A parabolic quantum dot with Dresselhaus coupling in a magnetic field

An electron in the continuum plane has H = ½π² + 1.125r² + 0.75(σ_xπ_x − σ_yπ_y), with π = p + 2(−y, x) for a field B = 4, Pauli matrices σ and ħ = m = e = 1. Enclose E, the lowest level with J = L_z − σ_z/2 = −3/2.

Bounds, including intermediate ones, are rounded outwards (lower ones down, upper ones up). Relative gaps and percentages come from the printed numbers.

The Fock–Darwin frequencies are Ω = √(2.25 + 4) = 2.5 and Ω ± B/2 = 4.5 and 0.5. With n₊ and n₋ circular quanta, L_z = n₊ − n₋ and the energy is 2.5 + 4.5n₊ + ½n₋. The coupling raises n₊ while turning ↓ to ↑, with the squared element (0.75·4.5)²(n₊ + 1)/2.5 = 4.55625(n₊ + 1), and raises n₋ while turning ↑ to ↓, with 0.05625(n₋ + 1). The sector is a chain with energies aᵢ and bonds bᵢ from i to i + 1:
i | n₊, n₋, spin | aᵢ | bᵢ²
0 | 0, 1, ↑ | 3 | 0.1125
1 | 0, 2, ↓ | 3.5 | 4.55625
2 | 1, 2, ↑ | 8 | 0.16875
3 | 1, 3, ↓ | 8.5 | 9.1125
4 | 2, 3, ↑ | 13 | 0.225
5 | 2, 4, ↓ | 13.5 | 13.66875
6 | 3, 4, ↑ | 18 | 9/32
7 | 3, 5, ↓ | 18.5 | 18.225

Read as a gauge field, the coupling costs 0.5625, and the diamagnetic inequality gives H ≥ 1.5 − 0.5625 = 0.9375. Completing a square on each mode instead leaves 2.5 − 1.0125 for ↓ and 2.5 − 0.1125 for ↑, so H ≥ 1.4875.

Cutting the chain gives upper bounds. For lower bounds, Cauchy–Schwarz trades each bond b of the tail for shifts −w and −b²/w of its two sites. If the tail then stays above ε, there are at most as many levels below ε as negative pivots dᵢ = aᵢ − ε − bᵢ²/dᵢ₊₁.

Keep 3 sites, with w alternating between 0.033 and 0.92 from b₂ on. Site 3 becomes 8.5 − 0.92 − 0.16875/0.033 ≥ 2.4663, and site 4 becomes 13 − 0.033 − 9.1125/0.92 ≥ 3.0621. Every two sites these rise by 3.3 and 0.048. At ε = 2.4628:
  d₂ = 5.5372 − 0.033 ≈ 5.5042
  d₁ = 1.0372 − 4.55625/5.5042 ≈ 0.20942303
  d₀ = 0.5372 − 0.1125/0.20942303 ≈ 0.0000098
With no negative pivots, E ≥ 2.4628. The plain cut at ε = 2.4661 has
  d₂ = 5.5339
  d₁ = 1.0339 − 4.55625/5.5339 ≈ 0.2105656
  d₀ = 0.5339 − 0.1125/0.2105656 ≈ −0.00038
With one negative pivot, E ≤ 2.4661.

Keep 6 sites, with w alternating between 0.92 and 0.019 from b₅ on. Site 6 becomes 18 − 0.019 − 13.66875/0.92 ≥ 3.123663043, and site 7 becomes 18.5 − 0.92 − (9/32)/0.019 ≥ 2.777368421. Every two sites these rise by 0.048 and 2.0. At ε = 2.462837935:
  d₅ = 11.037162065 − 0.92 ≈ 10.117162
  d₄ = 10.537162065 − 0.225/10.117162 ≈ 10.514922627
  d₃ = 6.037162065 − 9.1125/10.514922627 ≈ 5.1705365725
  d₂ = 5.537162065 − 0.16875/5.1705365725 ≈ 5.50452522013
  d₁ = 1.037162065 − 4.55625/5.50452522013 ≈ 0.20943400167
  d₀ = 0.537162065 − 0.1125/0.20943400167 ≈ 0.0000000039
With no negative pivots, E ≥ 2.462837935. The plain cut at ε = 2.462838031 has
  d₅ = 11.037161969
  d₄ = 10.537161969 − 0.225/11.037162 ≈ 10.516776294
  d₃ = 6.037161969 − 9.1125/10.516776294 ≈ 5.1706892263
  d₂ = 5.537161969 − 0.16875/5.1706892263 ≈ 5.50452608767
  d₁ = 1.037161969 − 4.55625/5.50452608767 ≈ 0.20943403613
  d₀ = 0.537161969 − 0.1125/0.20943403613 ≈ −0.0000000037
With one negative pivot, E ≤ 2.462838031.

In exact arithmetic, with gaps relative to the oscillator energy 2.5:
sites | first w | lower | upper | relative gap | seconds
1 | 0.6 | 2.39 | 3.01 | 0.25 | 0.03
2 | 0.92 | 2.39 | 2.84 | 0.18 | 0.04
3 | 0.033 | 2.4628 | 2.4661 | 0.0013 | 0.04
4 | 0.92 | 2.46280 | 2.46330 | 2.0e-4 | 0.04
5 | 0.023 | 2.4628378 | 2.4628391 | 5.2e-7 | 0.04
6 | 0.92 | 2.462837935 | 2.462838031 | 3.8e-8 | 0.04

The eigenstate's weights on sites 0 to 5 are about 0.2529, 0.6488, 0.0976, 6.2e-4, 5.1e-5 and 1.1e-7 (uncertified). They give ⟨σ_z⟩ ≈ −0.299. Second-order perturbation theory from site 0 gives 3 − 0.1125/0.5 ≈ 2.775, which is above the best upper bound by 12% of 2.5.

The lowest level at six values of J:
J | without the coupling | lower | upper
3/2 | 7 | 5.48288 | 5.48289
1/2 | 2.5 | 1.64703 | 1.64704
−1/2 | 2.5 | 2.03989 | 2.03990
−3/2 | 3 | 2.46283 | 2.46284
−5/2 | 3.5 | 2.89928 | 2.89929
−7/2 | 4 | 3.34389 | 3.34390
Of these, J = 1/2 is the lowest. Any other J has n₊ ≥ 2 or n₋ ≥ 4, so its quanta carry at least 2. Completing squares with a share 0.7 of that energy absorbs the coupling, and leaves at least 2.5 + 0.3·2 + min(−1.0125/0.7, −0.1125/0.7) ≥ 1.653, so J = 1/2 is the ground state.